Diamagnetism and the Landau bound combined

(a) A particle in the plane has H = Π² + V, where Π = p − A and ħ = 2m = 1. The field curl A is B = 6r + 6, and V = r/2. Enclose its lowest energy E₀ over all angular momenta.
(b) As in (a), with V = 4r.

Bounds are rounded outwards (lower ones down, upper ones up). Gaps and percentages come from the rounded numbers as printed.

(a) As [Π₁, Π₂] = iB, Π² − B is a square. By the diamagnetic inequality also Π² ≥ div W − W² for any radial field W, with div W = W′ + W/r. Mixing them in shares θ and 1 − θ gives H ≥ U = V + θB + (1 − θ)(div W − W²).

θ = 1 has U = 13r/2 + 6, and so E₀ ≥ 6.

θ = 0 with W = 1 has
  U = r/2 + (1/r − 1) = r/2 − 1 + 1/r
  r(U − 2/5) = r²/2 − 7r/5 + 1 = (1/2)(r − 7/5)² + 1/50 ≥ 0
so E₀ ≥ 2/5 = 0.4.

θ = 9/10 with W = 2 has
  U = r/2 + (9/10)(6r + 6) + (1/10)(2/r − 4) = 59r/10 + 5 + 1/(5r)
  r(U − 43/6) = 59r²/10 − 13r/6 + 1/5 = (59/10)(r − 65/354)² + 23/21240 ≥ 0
so E₀ ≥ 43/6 > 7.16.

Upper bound. Take A azimuthal, of size 2r² + 3r. Radial states see the potential 4r⁴ + 12r³ + 9r² + r/2. The state ψ = e^(−a²r²/2) has ⟨rⁿ⁺²⟩/⟨rⁿ⟩ = (n + 2)/(2a²) and ⟨r⟩ = √π/(2a), and kinetic energy a². So ⟨H⟩ = a² + 8/a⁴ + 9√π/a³ + 9/a² + √π/(4a), which has a minimum near a = 2.20, and a = 9/4 gives E₀ ≤ 81/16 + 2048/6561 + 64√π/81 + 16/9 + √π/9 < 8.75.

So 7.16 ≤ E₀ ≤ 8.75, a gap of 19% of ⟨Π²⟩ (8.52). Numerically (uncertified) E₀ ≈ 8.723. On the same scale the lower bounds 6.00, 0.40 and 7.16 miss it by 32%, 98% and 18%, and the upper by 0.32%.

(b) θ = 1 has U = 10r + 6, and so E₀ ≥ 6.

θ = 0 with W = 1 has
  U = 4r + (1/r − 1) = 4r − 1 + 1/r
  r(U − 3) = 4r² − 4r + 1 = 4(r − 1/2)² ≥ 0
so E₀ ≥ 3.

θ = 9/10 with W = 3 has
  U = 4r + (9/10)(6r + 6) + (1/10)(3/r − 9) = 47r/5 + 9/2 + 3/(10r)
  r(U − 47/6) = 47r²/5 − 10r/3 + 3/10 = (47/5)(r − 25/141)² + 19/4230 ≥ 0
so E₀ ≥ 47/6 > 7.833.

Upper bound. Take A azimuthal, of size 2r² + 3r. Radial states see the potential 4r⁴ + 12r³ + 9r² + 4r. The state ψ = e^(−a²r²/2) has ⟨rⁿ⁺²⟩/⟨rⁿ⟩ = (n + 2)/(2a²) and ⟨r⟩ = √π/(2a), and kinetic energy a². So ⟨H⟩ = a² + 8/a⁴ + 9√π/a³ + 9/a² + 2√π/a, which has a minimum near a = 2.27, and a = 7/3 gives E₀ ≤ 49/9 + 648/2401 + 243√π/343 + 81/49 + 6√π/7 < 10.143.

So 7.833 ≤ E₀ ≤ 10.143, a gap of 27% of ⟨Π²⟩ (8.55). Numerically (uncertified) E₀ ≈ 10.1180. On the same scale the lower bounds 6.000, 3.000 and 7.833 miss it by 48%, 83% and 27%, and the upper by 0.29%.